Choosing N-representability conditions beyond P, Q and G: 12 electrons in 8 orbitals of formic anhydride with its O3–C4 bond stretched to 2.85 Å

Formic anhydride (C₂H₂O₃, SMILES O=COC=O, with its heavy atoms numbered from the left), with its O3–C4 bond stretched from 1.36 to 2.85 Å. It lies in the xy plane. Bond lengths in Å: C2–O3 1.36; C4–O5 1.18. We keep 12 electrons in 8 localized RHF/6-31G orbitals, and freeze the other 26. Filled in the mean field: 1 = σ(C2–O3), 2 = sp(O3), 3 = σ(O3–C4), 4 = sp(O1), 5 = pz(O3), 6 = p(O1). Empty: 7 = σ*(O3–C4–O5), 8 = σ*(C2–O3).

H = Σ h_pq E_pq + ½ Σ (pq|rs)(E_pq E_rs − δ_qr E_ps), where E_pq = a_p†a_q + b_p†b_q, and a and b annihilate up and down electrons. Our bounds are for this finite model, defined by these rounded integrals, with h_pq = h_qp, (pq|rs) = (qp|rs) = (rs|pq) and all others zero. Repulsion integrals under 15 were replaced by their mean field. All energies are in millihartree.
h11 = −6145, h22 = −5983, h33 = −5189, h44 = −4666, h55 = −5581, h66 = −4460, h77 = −2578, h88 = −4849, h12 = −389, h13 = −386, h14 = 22, h16 = 33, h17 = 278, h18 = 686, h23 = −106, h24 = −5, h26 = 3, h27 = −44, h28 = 121, h34 = 9, h36 = −27, h37 = −1078, h38 = 125, h47 = −19, h48 = −17, h67 = −83, h68 = −105, h78 = −110
(11|11) = 799, (11|22) = 560, (11|33) = 542, (11|44) = 255, (11|55) = 611, (11|66) = 297, (11|77) = 242, (11|88) = 693, (22|22) = 868, (22|33) = 604, (22|44) = 186, (22|55) = 680, (22|66) = 212, (22|77) = 269, (22|88) = 518, (33|33) = 606, (33|44) = 204, (33|55) = 567, (33|66) = 232, (33|77) = 312, (33|88) = 487, (44|44) = 875, (44|55) = 218, (44|66) = 699, (44|77) = 148, (44|88) = 309, (55|55) = 686, (55|66) = 247, (55|77) = 252, (55|88) = 547, (66|66) = 728, (66|77) = 158, (66|88) = 352, (77|77) = 497, (77|88) = 224, (88|88) = 663
(12|12) = 28, (13|13) = 45, (15|15) = 56, (17|17) = 15, (18|18) = 176, (23|23) = 80, (25|25) = 104, (27|27) = 18, (28|28) = 41, (35|35) = 33, (37|37) = 90, (38|38) = 23, (46|46) = 101, (58|58) = 25, (68|68) = 34
(11|12) = 41, (11|13) = 47, (11|17) = −53, (11|18) = −77, (11|23) = −16, (11|28) = −66, (11|37) = 135, (11|38) = −24, (11|68) = 63, (11|78) = 20, (22|16) = −23, (22|17) = −51, (22|18) = −163, (22|23) = −22, (22|26) = 15, (22|28) = 52, (22|37) = 164, (22|68) = 49, (22|78) = 33, (33|12) = 21, (33|13) = 40, (33|16) = −18, (33|17) = −20, (33|18) = −131, (33|23) = 42, (33|27) = 22, (33|37) = 131, (33|38) = −31, (33|68) = 42, (44|13) = 19, (44|18) = 43, (44|28) = −21, (44|37) = 19, (44|47) = 19, (44|48) = 17, (44|67) = 28, (44|68) = −104, (55|12) = 37, (55|13) = 28, (55|16) = −19, (55|17) = −41, (55|18) = −139, (55|37) = 146, (55|38) = −23, (55|68) = 48, (55|78) = 21, (66|13) = 23, (66|18) = 50, (66|28) = −25, (66|37) = 26, (66|67) = 28, (66|68) = −92, (77|17) = 25, (77|18) = −38, (77|23) = 19, (77|37) = −66, (77|67) = −16, (88|12) = 18, (88|13) = 42, (88|17) = −43, (88|18) = −27, (88|28) = −53, (88|37) = 118, (88|38) = −18, (88|68) = 48
(12|18) = −32, (12|23) = −21, (12|28) = −23, (13|23) = 26, (13|38) = −25, (15|25) = 43, (15|58) = −23, (16|18) = 26, (17|23) = 15, (17|37) = −24, (18|37) = −49, (18|38) = 18, (18|78) = −15, (23|27) = 36, (25|35) = 19, (25|58) = −19, (46|48) = −29

How cheaply can we bound the energy E of the lowest singlet to within 0.2? The variational 2-RDM (two-electron reduced density matrix) lower bound, or bootstrap, is a semidefinite program. Its unknowns are the one- and two-body moments (expectation values), and it minimizes ⟨H⟩ under conditions that the true state meets. The moments that it finds, the minimizer, need not be those of any state. They can be taken real, and averaged over spin rotations and the changes of orbitals' signs that leave H unchanged. We start with the sum rules ⟨N⟩ = 12, ⟨E_pq N⟩ = 12⟨E_pq⟩ and ⟨S²⟩ = 0, and with ⟨O†O⟩ ≥ 0 for every O that removes two electrons (the P condition), adds two (Q) or moves one (G). At each step we try further conditions, going on to larger ones, up to a limit, if none gains much. We shortlist them by their results, and from that list keep the cheapest that meets the target, or else the cheapest that gains at least half as much as the best.

For orbital 1, say, α1 = a1†a1, β1 = b1†b1, α1′ = 1 − α1, n1 = E11, m1 = 2 − n1, S1 is its spin, and z1, s1 and d1 project on zero, single and double occupation. A configuration lists the number of electrons in each orbital. The upper bound comes from a trial state, here the lowest singlet eigenvector, at −35957.586. Its main configurations, with their weights rounded down, are 22222200 96.0%, 22022220 1.4%, 22122210 1.1%, 02222202 0.56%, 12122211 0.33%, 12122220 0.17%. Numbers are computed in floating point unless they are called proved. Proved bounds are rounded outwards. Unproved energies and gains can be off by 1 in their last digit, as we round them so that they add up. Working uses the printed numbers, an expectation value given without working uses the unrounded moments, and a 0 may be a small number rounded.

Step 1. P, Q and G give −35959.394, which leaves a gap of 1.808. We show a few of the moments, rounded, in units of 10⁻⁴. We mostly pick ones that differ a lot from the trial state's, or that a test below depends on.
moment | meaning | trial state | minimizer
m6 | holes in p(O1) | 9 | 38
n7 | electrons in σ*(O3–C4–O5) | 488 | 561
m1n8 | holes in σ(C2–O3) times electrons in σ*(C2–O3) | 276 | 302
m6n7 | holes in p(O1) times electrons in σ*(O3–C4–O5) | 5 | 70
n7n8 | electrons in σ*(O3–C4–O5) times electrons in σ*(C2–O3) | 49 | 165
E73 | an electron from σ(O3–C4) to σ*(O3–C4–O5) | −1261 | −1299
E86 | an electron from p(O1) to σ*(C2–O3) | 51 | 91
Against the trial state, the minimizer changes the terms of H that move no electrons by +4.85. Among the others, it saves most on moving an electron from σ(O3–C4) to σ*(O3–C4–O5) (−1.13), then an electron from p(O1) to σ*(C2–O3) (−0.93), then a pair from p(O1) to σ*(C2–O3) (−0.77).
With K = n7 + n8 electrons excited, ⟨K(K − 1)⟩/⟨K⟩ would be 1 for double excitations alone. It is 0.86 in the trial state and 1.13 in the minimizer, whose excitations come in larger bunches.

To find the numbered tests, we scan thousands of simple inequalities at the minimizer, and pick a few that it breaks, favouring short ones with a large estimated gain.

Erdahl's T2 condition is ⟨O†O + OO†⟩ ≥ 0 for any sum O of products of a creator followed by two annihilators. The three-body terms cancel.
(1) This tests the amplitude for moving an electron from σ(C2–O3) to σ(O3–C4) with the T2 operators u = b7†a1a8, v = b7†a3a8 and w = b8†a1a7, writing (u,v) for ⟨u†v + vu†⟩.
(u,u) = ⟨α1β7′α8 + α1′β7α8′⟩ = ⟨½ n8 + ¼ m1n7 − ¼ m1n8 − ¼ n7n8 + ⅓ S1·S7 + ⅓ S1·S8 + ⅓ S7·S8⟩ = ½(205) + ¼(141) − ¼(302) − ¼(165) + ⅓(−9) + ⅓(−26) + ⅓(−2) ≈ 8.7
(v,v) = ⟨α3β7′α8 + α3′β7α8′⟩ = ⟨½ n8 + ¼ m3n7 − ¼ m3n8 − ¼ n7n8 + ⅓ S3·S7 + ⅓ S3·S8 + ⅓ S7·S8⟩ = ½(205) + ¼(855) − ¼(127) − ¼(165) + ⅓(−122) + ⅓(8) + ⅓(−2) ≈ 205
(w,w) = ⟨α1α7β8′ + α1′α7′β8⟩ = ⟨½ n7 − ¼ m1n7 + ¼ m1n8 − ¼ n7n8 + ⅓ S1·S7 + ⅓ S1·S8 + ⅓ S7·S8⟩ = ½(561) − ¼(141) + ¼(302) − ¼(165) + ⅓(−9) + ⅓(−26) + ⅓(−2) ≈ 267
(u,v) = ⟨−a3†a1β7 + a3†a1α8⟩ = ⟨−⅓ E31n7 + ⅙ E31n8 − ⅙ E71E37 − ⅙ E81E38⟩ = −⅓(187) + ⅙(−11) − ⅙(−109) − ⅙(11) ≈ −48
(u,w) = ⟨−a8†b8†b7a7⟩ = ⟨−½ E87²⟩ = −½(63) = −31.5
(v,w) = 0
For O = 9u + 2v + w, (O,O) = 81(8.7) + 4(205) + 267 + 36(−48) + 18(−31.5) + 4(0) ≈ −503, which is impossible. The trial state gives 1020.

T1 is like T2, but for products of three annihilators. Braces limit O to some orbitals. Three sets in braces give the orbitals for each of O's three factors. Doublet or quartet limits O to that spin. We can ask that a few orbitals have a positive reduced density matrix, with only the electron numbers and spins that the other orbitals can complete. Its higher moments are new unknowns, shared with any other condition on those orbitals.
A condition's cost is its number of Lagrange multipliers: one for an equation or inequality, and r(r + 1)/2 for each spin block with r rows, which makes 6304 for P, Q and G. Its least eigenvalue is that of its matrix at the current minimizer, in the moments' units, with a row for each distinct product of operators. Its gain is the rise in the bound when we add it and solve again. A density matrix has a row for each allowed state. Higher moments are chosen to make the least eigenvalue as large as possible, even where kept conditions share them.
To search for good orbitals for a type of condition, we estimate the gains of many choices, solve with up to three of the most promising, and list the best. Other candidates may just take the orbitals of a numbered test. In all we solve with 11 conditions, and list 6.
condition | cost | least eigenvalue | gain
T2 on {7,8}†{1,3}{7,8} | 172 | −8.5 | 0.097
T1 on {1,3,7}{1,3,7}{3,6,7,8} | 379 | −16 | 0.450
density matrix of {1,3,7,8} | 507 | −1.7 | 1.027
T1 on {1,3,6,7,8} | 875 | −17 | 0.514
quartet T2 on {1,3,6,7,8} | 1275 | −20 | 1.084
T2 on {1,3,6,8}†{3,7}{1,3,7,8} | 1386 | −20 | 0.591
We keep the density matrix of {1,3,7,8}, and the gap falls to 0.781.

Step 2. The unit is now 10⁻⁵.
moment | meaning | trial state | minimizer
n7 | electrons in σ*(O3–C4–O5) | 4885 | 5216
z5 | pz(O3) empty | 20 | 39
m6n7 | holes in p(O1) times electrons in σ*(O3–C4–O5) | 50 | 295
E73 | an electron from σ(O3–C4) to σ*(O3–C4–O5) | −12612 | −12770
E65² | a pair from pz(O3) to p(O1) | 42 | 75

(2) W = S5·S7 − 2 S5·S8 vanishes unless pz(O3) has an unpaired electron. If only orbital 7 has one too, W ≥ −¾, and if only 8 has, W ≥ −½. If both have, W is −¼ in the quartet and ¼ ± ½√7 in the doublets. So, rounding down, W ≥ −(9/8) s5.
⟨(9/8) s5 + S5·S7 − 2 S5·S8⟩ = (9/8)(9) + (−22) − 2(6) ≈ −23.9, which is impossible. The trial state gives 0.

(3) An odd number of electrons in σ*(O3–C4–O5) leaves a net spin. With Y = n7 − 1 and T = 2 S5 + S7, Y + 2Tz is odd, so its square is at least 1, and averaging over rotations gives 3Y² + 4T² ≥ 3.
⟨Y²⟩ = ⟨1 − n7 + 2 d7⟩ = 100000 − 5216 + 2(1762) = 98308
⟨T²⟩ = ⟨3 s5 + ¾ s7 + 4 S5·S7⟩ = 3(9) + ¾(1692) + 4(−22) = 1208
⟨3Y² + 4T² − 3⟩ = 3(98308) + 4(1208) − 300000 = −244, which is impossible. The trial state gives 0.

(4) An orbital that is empty or doubly occupied acts as a spin ½ (Anderson's pseudospin), which adding a pair flips. W = ¼[(n5 − 1)(n6 − 1) + (E56² + E65²)] is a product of the pseudospins of pz(O3) and p(O1). It is ¼ or −¾ if neither is singly occupied, and otherwise 0. So W ≤ ¼(1 − s6).
⟨¼(1 − s6) − W⟩ = ⟨¼ m5 + ½ z6 − ¼ m5m6 − ½ E65²⟩ = ¼(88) + ½(46) − ¼(49) − ½(75) = −4.75, which is impossible. The trial state gives 2.1. Mixing in 4.75/6.85 ≈ 69% of the trial state would repair it, so alone it can close at most that much of the gap.

We solve with 15 conditions, and list 10.
condition | cost | least eigenvalue | gain
(4) alone | 1 | – | 0.007
(3) alone | 1 | – | 0.028
(3) for every choice of orbitals | 56 | – | 0.029
quartet T2 on {1,3,6,7} | 300 | −31 | 0.089
(2) for every choice of orbitals | 336 | – | 0.034
T2 on {3,6,8}†{7}{1,3,6,8} | 378 | −18 | 0.062
density matrix of {1,3,6,7} | 507 | −3.3 | 0.279
T1 on {1,2,3,6,7} | 875 | −40 | 0.085
T1 on {1,6,8}{1,2,3,7}{1,2,3,7} | 1110 | −42 | 0.098
quartet T2 on {1,3,6,7,8} | 1275 | −47 | 0.230
We keep the density matrix of {1,3,6,7}, and the gap falls to 0.502.

Step 3.
moment | meaning | trial state | minimizer
n7 | electrons in σ*(O3–C4–O5) | 4885 | 5135
z5 | pz(O3) empty | 20 | 30
n7n8 | electrons in σ*(O3–C4–O5) times electrons in σ*(C2–O3) | 494 | 724
S5·S7 | spin correlation of pz(O3) and σ*(O3–C4–O5) | 0 | −16
E73 | an electron from σ(O3–C4) to σ*(O3–C4–O5) | −12612 | −12768

(5) The spin of pz(O3) can't pair fully with sp(O1) and σ*(O3–C4–O5) at once. They have spin j ≤ 1, and its product with a spin ½ is at least −(j + 1)/2. So S5·(S4 + S7) ≥ −s5.
⟨s5 + S4·S5 + S5·S7⟩ = 7 + 0 + (−16) = −9, which is impossible. The trial state gives 0.

We solve with 15 conditions, and list 9.
condition | cost | least eigenvalue | gain
(5) alone | 1 | – | 0.011
density matrix of {1,5,7} | 91 | −0.91 | 0.019
T1 on {1,2,3,7} | 220 | −12 | 0.008
density matrices of {1,5,7}, {2,5,7}, {4,5,7} and {5,7,8} | 364 | −1.4 | 0.023
T2 on {1,6,8}†{3,7}{1,6,8} | 837 | −22 | 0.055
T1 on {3,7,8}{1,3,7,8}{2,3,6,8} | 1217 | −14 | 0.008
quartet T2 on {1,3,6,7,8} | 1275 | −27 | 0.073
T1 on {1,2,3,5,6,8} | 2695 | −25 | 0.064
quartet T2 on {1,2,3,6,8}†{1,3,6,7,8}{2,3,6,7,8} | 2850 | −30 | 0.194
We keep quartet T2 on {1,2,3,6,8}†{1,3,6,7,8}{2,3,6,7,8}, and the gap falls to 0.308.

Step 4.
moment | meaning | trial state | minimizer
m6 | holes in p(O1) | 85 | 126
n7 | electrons in σ*(O3–C4–O5) | 4885 | 5028
z5 | pz(O3) empty | 20 | 24
S5·S7 | spin correlation of pz(O3) and σ*(O3–C4–O5) | 0 | −2
E73 | an electron from σ(O3–C4) to σ*(O3–C4–O5) | −12612 | −12723
Against the trial state, the minimizer changes the terms of H that move no electrons by +1.31. Among the others, it saves most on moving an electron from σ(O3–C4) to σ*(O3–C4–O5) (−0.22), then an electron from p(O1) to σ*(C2–O3) (−0.21), then a pair from σ(O3–C4) to σ*(O3–C4–O5) (−0.21).

(6) This tests the amplitude for moving an electron from σ(C2–O3) to σ*(O3–C4–O5) with the T2 operators u = b5†a5a7 and v = b5†a1a5.
(u,u) = ⟨α5β5′α7 + α5′β5α7′⟩ = ⟨½ m5 − z5 + ⅔ S5·S7⟩ = −1, which is already impossible
(v,v) = ⟨α1α5β5′ + α1′α5′β5⟩ = ⟨½ m5 − z5 + ⅔ S1·S5⟩ = 1
(u,v) = ⟨a7†a1α5′ − a7†a1β5′⟩ = ⟨−⅙ E71m5 + ⅓ E75E51⟩ = 1
For O = 3u − v, (O,O) = 9(−1) + 1 − 6(1) = −14, which is impossible. The trial state gives 0.

We solve with 20 conditions, and list 12. From a long list like this one we also drop some at random, but never the best of all.
condition | cost | least eigenvalue | gain
quartet T2 on {1,2,3,7} | 300 | −0.89 | 0.002
(6) for every choice of orbitals | 336 | – | 0.001
T2 on {1,5,7} | 423 | −1.6 | 0.001
density matrix of {1,2,3,7} | 507 | −0.22 | 0.037
quartet T2 on {1,3,6,7,8} | 1275 | −0.37 | 0.000
T1 on {1,2,3,5,6,8} | 2695 | −8.8 | 0.024
T1 on {1,2,7,8}{1,3,7,8}{2,3,4,5,6,7,8} | 6815 | −2.2 | 0.000
T1 on {1,2,3,5,6,7,8} | 6958 | −9.5 | 0.043
quartet T2 on {1,2,3,5,6,7,8} | 10878 | −6.2 | 0.030
all of T1 | 15792 | −9.9 | 0.047
T2 on {1,2,3,5,6,7,8}†{2,5,7}{1,3,6,7} | 16044 | −3.9 | 0.008
quartet T2 | 25200 | −6.2 | 0.031
The last addition has cut the gain of quartet T2 on {1,3,6,7,8} from 0.073 to 0.000. We keep the density matrix of {1,2,3,7}, and the gap falls to 0.271.

Step 5. The unit is now 10⁻⁴.
moment | meaning | trial state | minimizer
m6 | holes in p(O1) | 9 | 12
n7 | electrons in σ*(O3–C4–O5) | 488 | 501
n7n8 | electrons in σ*(O3–C4–O5) times electrons in σ*(C2–O3) | 49 | 59
E86 | an electron from p(O1) to σ*(C2–O3) | 51 | 41
E73² | a pair from σ(O3–C4) to σ*(O3–C4–O5) | −2369 | −2392

We solve with 4 conditions, and list 3.
condition | cost | least eigenvalue | gain
density matrix of {3,5,6,8} | 507 | −0.05 | 0.057
quartet T2 on {1,2,3,5,6,7,8} | 10878 | −0.76 | 0.022
all of T1 | 15792 | −0.79 | 0.037
We keep the density matrix of {3,5,6,8}, and the gap falls to 0.214.

Step 6. The unit is now 10⁻⁶.
moment | meaning | trial state | minimizer
n7 | electrons in σ*(O3–C4–O5) | 48847 | 49854
z5 | pz(O3) empty | 198 | 270
S1·S5 | spin correlation of σ(C2–O3) and pz(O3) | 0 | 9
S7·S8 | spin correlation of σ*(O3–C4–O5) and σ*(C2–O3) | −145 | −278
E73 | an electron from σ(O3–C4) to σ*(O3–C4–O5) | −126119 | −127154

(7) The spin of σ(C2–O3) can couple to pz(O3) only while that holds one electron, and S1·S5 is −¾ in a singlet and ¼ in a triplet. So S1·S5 ≤ ¼ s5.
⟨¼ s5 − S1·S5⟩ = ¼(7) − 9 = −7.25, which is impossible. The trial state gives 0.

We solve with 6 conditions, and list 5.
condition | cost | least eigenvalue | gain
(7) alone | 1 | – | 0.001
density matrix of {1,5} | 15 | −3.5 | 0.001
density matrix of {1,5,6,8} | 507 | −1.5 | 0.006
all of T1 | 15792 | −83 | 0.029
T2 on {1,2,3,4,6,7,8}†{1,3,7,8}{1,2,3,4,6,7,8} | 47341 | −291 | 0.125
We keep all of T1, and the gap falls to 0.185.

T2′ extends T2 by letting each of its two squares add its own single annihilators, on any of the same orbitals, to O.
These six additions cost 20670, and meet the target. Leaving out each addition in turn would lose 0.136, 0.130, 0.024, 0.039, 0.049 and 0.029. For comparison, P, Q and G would leave 0.792 with all of T1 at a cost of 15792, or 0.050 with all of T2′ at a cost of 164856.

For the conditions that we kept, the Lagrange multipliers write H as a constant plus terms with nonnegative expectation values (a sum-of-squares certificate, too long to print). Rounding them and the trial state, checking in exact arithmetic and rounding the result outwards proves −35957.772 ≤ E ≤ −35957.585.
Evaluating the certificate in the trial state shows where the remaining gap is, rounded so as to add up: 0.022 in Q, 0.070 in G, 0.020 in the density matrix of {1,3,7,8}, 0.014 in the density matrix of {1,3,6,7}, 0.020 in quartet T2 on {1,2,3,6,8}†{1,3,6,7,8}{2,3,6,7,8}, 0.020 in the density matrix of {1,2,3,7}, 0.008 in the density matrix of {3,5,6,8} and 0.011 in all of T1. The other condition has under 0.001.